Exactly solvable pieces for the SU(4) Heisenberg model on the line graph of the kagome lattice, J = (3/4, 1/2, 1)

SU(4) spins, each with four colours, sit on the infinite line graph of the kagome lattice (a site on each of its bonds, with two sites joined if those bonds meet). Its 2D cell has six sites (A1 to A6), and A2(0,1) is A2 shifted by (0,1) cells. Each cell's 18 bonds form three symmetry classes:
class 1, J₁ = 3/4: A1–A3, A1–A5, A2–A4, A2–A6, A3–A5, A4–A6 (making triangles)
class 2, J₂ = 1/2: A1–A2, A1–A2(0,1), A3–A4, A3–A4(1,0), A5–A6(1,0), A5–A6(0,1) (making chains)
class 3, J₃ = 1: A1–A4, A1–A6(0,1), A2–A3, A2–A5(0,−1), A3–A6(1,0), A4–A5(−1,0) (making hexagons)
H = Σ J Pᵢⱼ counts each bond once, and Pᵢⱼ swaps two sites' colours. Bound the ground-state energy per site, e.

Decimal bounds are rounded outwards (lower ones down, upper ones up). Gaps and percentages come from the printed numbers.

Let pₖ be the mean of ⟨P⟩ over class k. The classes have 1, 1 and 1 bonds per site, so e = (3/4)p₁ + (1/2)p₂ + p₃. An operator inequality on a small piece, averaged over its symmetry copies, constrains p₁, p₂ and p₃ in any state. Minimizing e under such constraints gives a lower bound. A piece's sites are numbered as listed. The sum C of all swaps within a set equals Σ (column − row) over the boxes of its Young diagram, which has at most four rows, and subsets' diagrams combine by the Littlewood–Richardson rule. Diagrams are given by row lengths, in the order of the C terms.

Single bonds allow −1 ≤ p₁, p₂, p₃ ≤ 1, so e ≥ −9/4, with the optimum p = (−1, −1, −1).

Stars.
(a) On the four-arm star {A1, A3, A4, A5, A6(0,1)}, P₁₂+P₁₃+P₁₄+P₁₅ = C(1…5) − C(2…5) has minimum −3, at [2,1³] [2,1,1] (C = −5, −2), and next −2, for example at [2,2,1] [2,2] (C = −2, 0). Its bonds 1–2, 1–4 (class 1) and 1–3, 1–5 (class 3) give 2p₁ + 2p₃ ≥ −3, which the last optimum's −4 violates.
(b) On the six-arm star {A1, A2, A3, A4, A5, A2(0,1), A6(0,1)}, P₁₂+P₁₃+P₁₄+P₁₅+P₁₆+P₁₇ = C(1…7) − C(2…7) has minimum −3, at [2³,1] [2³] (C = −6, −3), [3,2,1,1] [3,2,1] (C = −3, 0) and [4,1³] [4,1,1] (C = 0, 3), and next −2. Its bonds 1–3, 1–5 (class 1), 1–2, 1–6 (class 2) and 1–4, 1–7 (class 3) give 2p₁ + 2p₂ + 2p₃ ≥ −3, which the last optimum's −6 violates.
By p₃ ≥ −1, (a) and (b), e = (1/4)p₃ + (1/8)(2p₁ + 2p₃) + (1/4)(2p₁ + 2p₂ + 2p₃) ≥ −1/4 − 3/8 − 3/4 = −11/8, now at p = (−1/2, 0, −1).

Simplices gain nothing, as p = (−1/2, 0, −1) still satisfies both inequalities kept for these pieces: 3p₁ ≥ −3, from equal weights on the triangle {A1, A3, A5}; and p₁ + p₂ + p₃ ≥ −3, from equal weights on the triangle {A1, A2, A4}.

Complete multipartite pieces.
(c) On the complete bipartite graph of 2 + 3 sites {A1, A3, A2, A4, A5}, P₁₃+P₁₄+P₁₅+P₂₃+P₂₄+P₂₅ = C(1…5) − C(3…5) − C(1,2) has minimum −4, at [2,1³] [2,1] [1,1] (C = −5, 0, −1), and next −3, for example at [2,1³] [1³] [2] (C = −5, −3, 1). Its bonds 1–5, 2–5 (class 1), 1–3, 2–4 (class 2) and 1–4, 2–3 (class 3) give 2p₁ + 2p₂ + 2p₃ ≥ −4, which the last optimum's −3 satisfies.
They gain nothing, as p = (−1/2, 0, −1) still satisfies all 5 inequalities kept for these pieces. The others aren't listed here.

Pieces with weighted inner bonds gain nothing, as p = (−1/2, 0, −1) still satisfies all 65 inequalities kept for these pieces, which aren't listed here.

Trial states give upper bounds.
A group of n sites, antisymmetrized in n colours, has P = −1 inside. Between groups of n and m sites with s colours in common, ⟨P⟩ = s/(nm).
Colour {A1, A3, A4} with 1,2,3 and {A2, A6, A5(0,−1)} with 1,2,4, and repeat in every cell. Then p₁ = (2 × (−1) + 4 × 2/9)/6 = −5/27, p₂ = (2 × (−1) + 2 × 2/9 + 2 × 1/3)/6 = −4/27 and p₃ = (2 × (−1) + 4 × 2/9)/6 = −5/27, so e ≤ −43/108 < −0.3981.
Colour {A1, A2, A3, A4} with 1,2,3,4, {A5, A2(0,1), A4(0,1), A6(0,1)} with 1,2,3,4 and {A6, A1(0,−1), A3(0,−1), A5(0,−1)} with 1,2,3,4, and repeat by (1,0) and (1,−2). Then p₁ = (8 × (−1) + 4 × 1/4)/12 = −7/12, p₂ = (4 × (−1) + 8 × 1/4)/12 = −1/6 and p₃ = (4 × (−1) + 8 × 1/4)/12 = −1/6, so e ≤ −11/16 = −0.6875.
Random colours have e = 9/16, and the second state gains 5/4 on that.

Each row keeps the pieces above it, except in the last column. Gaps run from the exact fractions above to the −11/16 of the second state, relative to that gain.
pieces added | inequalities kept for these pieces (the strongest for each left side) | e ≥ | gap | e ≥ from these and single bonds
single bonds | 6 | −2.2500 | 125% | −2.2500
stars | 16 | −1.3750 | 55% | −1.3750
simplices | 2 | −1.3750 | 55% | −2.2500
complete multipartite pieces | 5 | −1.3750 | 55% | −1.7500
pieces with weighted inner bonds | 65 | −1.3750 | 55% | −1.6137
The last column also rests on:
  2p₁ − p₂ + 2p₃ ≥ −3, from weights 2 (1–2, 1–3) and −1 (2–3) on the triangle {A1, A3, A4}
  3p₁ + 4p₂ + 4p₃ ≥ −7, from weights 2 (1–3, 1–4, 1–5, 2–3, 2–4, 2–5) and −1 (1–2) on the 5-site piece {A1, A3, A2, A4, A5}
  for complete multipartite pieces, e = (1/4)p₁ + (1/2)p₃ + (1/4)(2p₁ + 2p₂ + 2p₃) ≥ −1/4 − 1/2 − 1 = −7/4
  for pieces with weighted inner bonds, e = (1/11)p₃ + (3/22)(2p₁ − p₂ + 2p₃) + (7/44)(3p₁ + 4p₂ + 4p₃) ≥ −1/11 − 9/22 − 49/44 = −71/44
Of the inequalities kept in all rows together, 81 aren't printed above, as no bound in the table needs them.

So −1.3750 ≤ e ≤ −0.6875. The second state leaves slack 5/6 in p₃ ≥ −1, 3/2 in (a) and 7/6 in (b). Multiplied by 1/4, 1/8 and 1/4, that is 30.3%, 27.3% and 42.4% of the gap of 11/16. With e ≤ −11/16, single bonds and the lettered inequalities force p₃ ≤ 0.563.

Varying J₁ alone also uses:
  2p₂ + 2p₃ ≥ −3, from equal weights on the four-arm star {A1, A2, A4, A2(0,1), A6(0,1)}
The bound is then a broken line:
J₁ | optimal p | e ≥
0 to 1/2 | (0, −1/2, −1) | −5/4
1/2 to 1 | (−1/2, 0, −1) | −1 − (1/2)J₁
1 to 2 | (−1, 0, −1/2) | −1/2 − J₁